Three to six bosons of nucleon mass with a two-Yukawa force: energy bounds

N bosons of nucleon mass move in the three-dimensional continuum at zero total momentum, with H = Σpᵢ²/2m + Σv(rᵢⱼ) and
v(r) = 1000 exp(−3r)/r − 129 exp(−0.7r)/r.
Energies are in MeV and lengths in fm, with ħ²/m = 41.47. N = 3 and 4 model the triton and ⁴He, whose spin and isospin allow a symmetric function of space; N = 5 and 6 are not nuclei. Bound the ground-state energy E for N = 3 to 6, and decide which clusters are stable.

Bounds and ranges are rounded outwards (lower ends down, upper ends up), with pair levels rounded down, and ⟨h⟩ and its terms up. Percentages come from the printed numbers, and those after ≤ are rounded up.

Pair bounds. E is at least the number of pairs times the lowest level of h = −a∇² + v. Dropping each pair's overall motion gives a = 41.47/(N − 1); the Hall–Post identity Σ(pᵢ − pⱼ)² = NΣpᵢ² − (Σpᵢ)² drops nothing and gives a = 82.94/N. From above, exp(−Σrᵢⱼ²/2Ns) gives each pair ⟨h⟩ = 3a/4s + ⟨v⟩. Percentages are gaps to the best upper bound, relative to its size.

N = 3. With a = 20.735, E ≥ 3 × (−2.513) = −7.539 (190%); with a ≈ 27.65, E ≥ 3 × (−1.228) = −3.684 (42%, 0.03 s). No s was found that makes ⟨h⟩ negative.

N = 4. With a ≈ 13.82, E ≥ 6 × (−4.69) = −28.14 (171%); with a = 20.735, E ≥ 6 × (−2.52) = −15.12 (46%, 0.02 s). At s = 11.4, E ≤ 6 × (1.365 − 1.548) = −1.098; a function of Σrᵢⱼ² reaches −1.445.

N = 5. With a ≈ 10.37, E ≥ 10 × (−6.35) = −63.50 (161%); with a = 16.588, E ≥ 10 × (−3.68) = −36.80 (51%, 0.02 s). At s = 8.99, E ≤ 10 × (1.384 − 1.878) = −4.940; a function of Σrᵢⱼ² reaches −5.181.

N = 6. With a = 8.294, E ≥ 15 × (−7.64) = −114.60 (161%); with a ≈ 13.82, E ≥ 15 × (−4.69) = −70.35 (60%, 0.01 s). At s = 7.91, E ≤ 15 × (1.311 − 2.051) = −11.100; a function of Σrᵢⱼ² reaches −11.312.

Upper bounds from sums of K Gaussians exp(−Σcᵢⱼrᵢⱼ²), symmetrized as needed:
system | K | E ≤ | gap to the best lower bound | time
N = 3 | 4 | −2.401 | 49% | 0.2 s
N = 3 | 12 | −2.599 | 42% | 0.5 s
N = 3 | 32 | −2.601 | 42% | 3.5 s
N = 4 | 1 | −1.10 | 135% | 0.02 s
N = 4 | 4 | −9.69 | 52% | 0.5 s
N = 4 | 10 | −10.33 | 46% | 2.5 s
N = 4 | 24 | −10.38 | 46% | 17 s
N = 5 | 1 | −4.94 | 131% | 0.07 s
N = 5 | 2 | −21.70 | 62% | 1.3 s
N = 5 | 6 | −24.04 | 52% | 11 s
N = 5 | 14 | −24.33 | 51% | 50 s
N = 6 | 1 | −11.11 | 135% | 0.4 s
N = 6 | 2 | −38.89 | 72% | 14 s
N = 6 | 4 | −42.41 | 64% | 54 s
N = 6 | 7 | −43.98 | 60% | 164 s
Bases with ⟨H⟩ ≥ 0 are left out. Temple's inequality is not used, as it needs ⟨H²⟩, which for this potential and these states was not available in closed form.

Uncertified moments, in h's lowest level / in the last trial state:
N | ⟨T⟩ | rms r | R: probability of r < R
3 | 11.70 / 10.50 | 5.014 / 5.042 | 1.8: 0.101 / 0.082; 3.7: 0.501 / 0.450; 9.3: 0.950 / 0.957
4 | 29.68 / 24.98 | 3.654 / 3.869 | 1.6: 0.111 / 0.083; 2.9: 0.498 / 0.404; 6.4: 0.949 / 0.944
5 | 54.34 / 43.04 | 3.094 / 3.448 | 1.4: 0.089 / 0.065; 2.6: 0.514 / 0.382; 5.2: 0.947 / 0.919
6 | 85.01 / 61.44 | 2.781 / 3.270 | 1.4: 0.107 / 0.073; 2.4: 0.517 / 0.347; 4.6: 0.949 / 0.888
Dividing ⟨h⟩'s excess by h's even-parity gap bounds the chance that a pair is outside that level: (−0.8670 + 1.228)/1.228 ≤ 30% for N = 3, (−1.730 + 2.52)/2.52 ≤ 32% for N = 4, (−2.433 + 3.68)/3.68 ≤ 34% for N = 5 and (−2.932 + 4.69)/4.69 ≤ 38% for N = 6.

Results. Two particles have energy in [−0.11020, −0.11019] MeV. For N = 3, −3.684 ≤ E ≤ −2.601: it is 2.4 to 3.6 MeV below its lowest break-up threshold. For N = 4, −15.12 ≤ E ≤ −10.38: it is 6.6 to 12.6 MeV below its lowest break-up threshold. For N = 5, −36.80 ≤ E ≤ −24.33: it is 9 to 27 MeV below its lowest break-up threshold. For N = 6, −70.35 ≤ E ≤ −43.98: it is 7 to 47 MeV below its lowest break-up threshold.